Pairing of 64 active spin-½ fermions in momentum shells of a periodic cube: quasi-spin bounds

The model keeps six levels at ε = 0, 1, 2, 3, 4, 5 (in model units), with room for 1, 6, 12, 8, 6, 24 time-reversed pairs. Of the 64 spin-½ fermions, one in level 4 and one in level 6 stay unpaired (seniority 2), and their fixed energy 8 is left out. With p_j pairs in level j, and S₊ = Σ S_j₊ creating a pair in any state,
H = 2 p₂ + 4 p₃ + 6 p₄ + 8 p₅ + 10 p₆ − G S₊S₋, G = 0.5.
Bound the lowest energy E in this sector.

Bounds are rounded outwards (lower ones down, upper ones up), and the terms that go into them to the safe side. Gaps come from the printed numbers, unless stated otherwise.

Blocking leaves Ω = 1, 6, 12, 7, 6, 23 places for 31 pairs. The levels are quasi-spins 1/2, 3, 6, 7/2, 3, 23/2, with S_j₊S_j₋ = p_j(Ω_j − p_j + 1). The Fermi sea p = (1, 6, 12, 7, 5, 0) gives E ≤ 142 − 0.5·(1·1 + 6·1 + 12·1 + 7·1 + 5·2) = 124. The total quasi-spin is ≤ 55/2, so its Casimir gives S₊S₋ ≤ 31·25 = 775 and E ≥ 142 − 0.5·775 = −245.5. The state φ that attains 775 fills each level to 31/55, and has energy (31/55)·380 − 387.5 ≤ −173.3.

Pair vibrations (RPA). Close the lowest four levels, with 26 pairs and energy 102. Let b = S_j₋/√Ω_j above and S_j₊/√Ω_j below. Then b†b is at most the number of excitations and [b, b†] ≤ 1, so Bogoliubov's sum of squares for true bosons, if stable, still bounds H from below. Give the bosons the coupling 0.038, and bound the other 0.462 of G by the Casimir. The modes solve
1/z + 6/(z − 2) + 12/(z − 4) + 7/(z − 6) + 6/(8 − z) + 23/(10 − z) = 1/0.038.
At z = 7.14 the left side is at most 0.141 + 1.168 + 3.822 + 6.141 + 6.977 + 8.042 < 1/0.038, so this chemical potential is stable, and the roots below that are ≤ 0.04, 2.2, 4.54 and 6.86. Their shifts from the closed levels give the zero-point energy, and the five extra pairs count at the chemical potential, so E ≥ 102 + 5·7.14 − (0.04 − 0) − (2.2 − 2) − (4.54 − 4) − (6.86 − 6) − 0.462·775 ≥ −222.0.

Schur complement. The state φ draws 31 of 55 places without replacement, so its energy variance is (31·24/54)·[3152/55 − (380/55)²] ≤ 131.91. Orthogonal to φ the quasi-spin is ≤ 53/2, so S₊S₋ ≤ 30·24 and H ≥ 142 − 0.5·720 = −218. With φ's energy rounded down, the lower root of (−173.32 − E)(−218 − E) = 131.91 gives E ≥ −220.8.

Barta. No off-diagonal element of H is positive, so E is at least the least local energy Hψ/ψ of any ψ > 0. With the amplitude Π x_j^p_j on each placement of the 31 pairs, Hψ/ψ = Σ 2ε_j p_j − G[31 + (Σ p_j/x_j)(Σ (Ω_j − p_j) x_j)]. For x = 1, 0.938, 0.88, 0.824, 0.767, 0.708, the five lowest of the 9,653 fillings p and the highest are
(1, 6, 12, 7, 0, 5): 152 − 0.5·(31 + 36.5903·17.346) ≥ −180.85
(1, 6, 12, 7, 1, 4): 150 − 0.5·(31 + 36.4816·17.287) ≥ −180.83
(0, 2, 0, 0, 6, 23): 282 − 0.5·(31 + 42.4408·21.08) ≥ −180.83
(1, 6, 12, 7, 5, 0): 142 − 0.5·(31 + 36.0471·17.051) ≥ −180.82
(1, 6, 12, 7, 2, 3): 148 − 0.5·(31 + 36.373·17.228) ≥ −180.82
(0, 0, 9, 7, 6, 9): 216 − 0.5·(31 + 39.257·19.18) ≥ −175.98
So E ≥ −180.85.

Two-level pieces. Write H as a sum of five pieces, each with one step of the spectrum and a share of G, so that E is at least the sum of their minima. With q pairs above level k, a piece is tridiagonal in q, for two quasi-spins that Perron–Frobenius makes maximal.
k | piece | quasi-spins | q | lowest ≥
1 | 2 q − 0.015 S₊S₋ | 1/2, 27 | 30 to 31 | 48.65
2 | 2 q − 0.085 S₊S₋ | 7/2, 24 | 24 to 31 | −13.00
3 | 2 q − 0.13 S₊S₋ | 19/2, 18 | 12 to 31 | −61.89
4 | 2 q − 0.135 S₊S₋ | 13, 29/2 | 5 to 29 | −73.78
5 | 2 q − 0.135 S₊S₋ | 16, 23/2 | 0 to 23 | −80.52
Piece 1 has diagonal (48.735, 50.84) and off-diagonal −0.015·(√744). Shifted by −48.65, its pivots are 0.0850, 0.22 > 0.
Piece 2 has diagonal (−3.595, −2.02, −0.105, 2.15, 4.745, 7.68, 10.955, 14.57) and off-diagonal −0.085·(√4200, √7176, √8910, √9408, √8700, √6840, √3906). Shifted by 13.00, its pivots are 9.41, 7.75, 6.21, 4.78, 3.53, 2.86, 6.65, 23 > 0.
Summing all five, E ≥ −180.54.

The projected BCS state (S₁₊ + 0.93 S₂₊ + 0.87 S₃₊ + 0.81 S₄₊ + 0.75 S₅₊ + 0.7 S₆₊)³¹|blocked⟩/31! has a squared norm of about 8.47×10⁸, the t³¹ coefficient of (1 + t) (1 + 0.8649 t)⁶ (1 + 0.7569 t)¹² (1 + 0.6561 t)⁷ (1 + 0.5625 t)⁶ (1 + 0.49 t)²³. It has ⟨p⟩ ≈ 0.681, 3.89, 7.40, 4.07, 3.26, 11.7 and, from unrounded values, Σ 2ε_j⟨p_j⟩ ≤ 204.8334 and ⟨S₊S₋⟩ ≥ 765.8124, so E ≤ 204.8334 − 0.5·765.8124 ≤ −178.072. Barta's least and greatest local energies Hψ/ψ for a converged ψ > 0 (9,653 components, 0.3 s) give −178.075 ≤ E ≤ −178.074, with ⟨p⟩ ≈ 0.682, 3.90, 7.40, 4.07, 3.27, 11.7. That upper bound is a gain of 302.074 on the sea, of which this projected state misses 0.00066%.

The column G = 0.5 gives the gap from each lower bound above to −178.074, as a share of that gain. The other two use their own gains, and retuned, unrounded bounds.
method | G = 0.125 | G = 0.5 | G = 2 | time
Casimir | 141% | 22% | 5.0% | <1 ms
bosons | 80% | 15% | 3.4% | 0.2 s
Schur | 128% | 14% | 0.14% | <1 ms
Barta | 19% | 0.92% | 0.052% | 0.1 s
two-level pieces | 15% | 0.82% | 0.047% | 0.2 s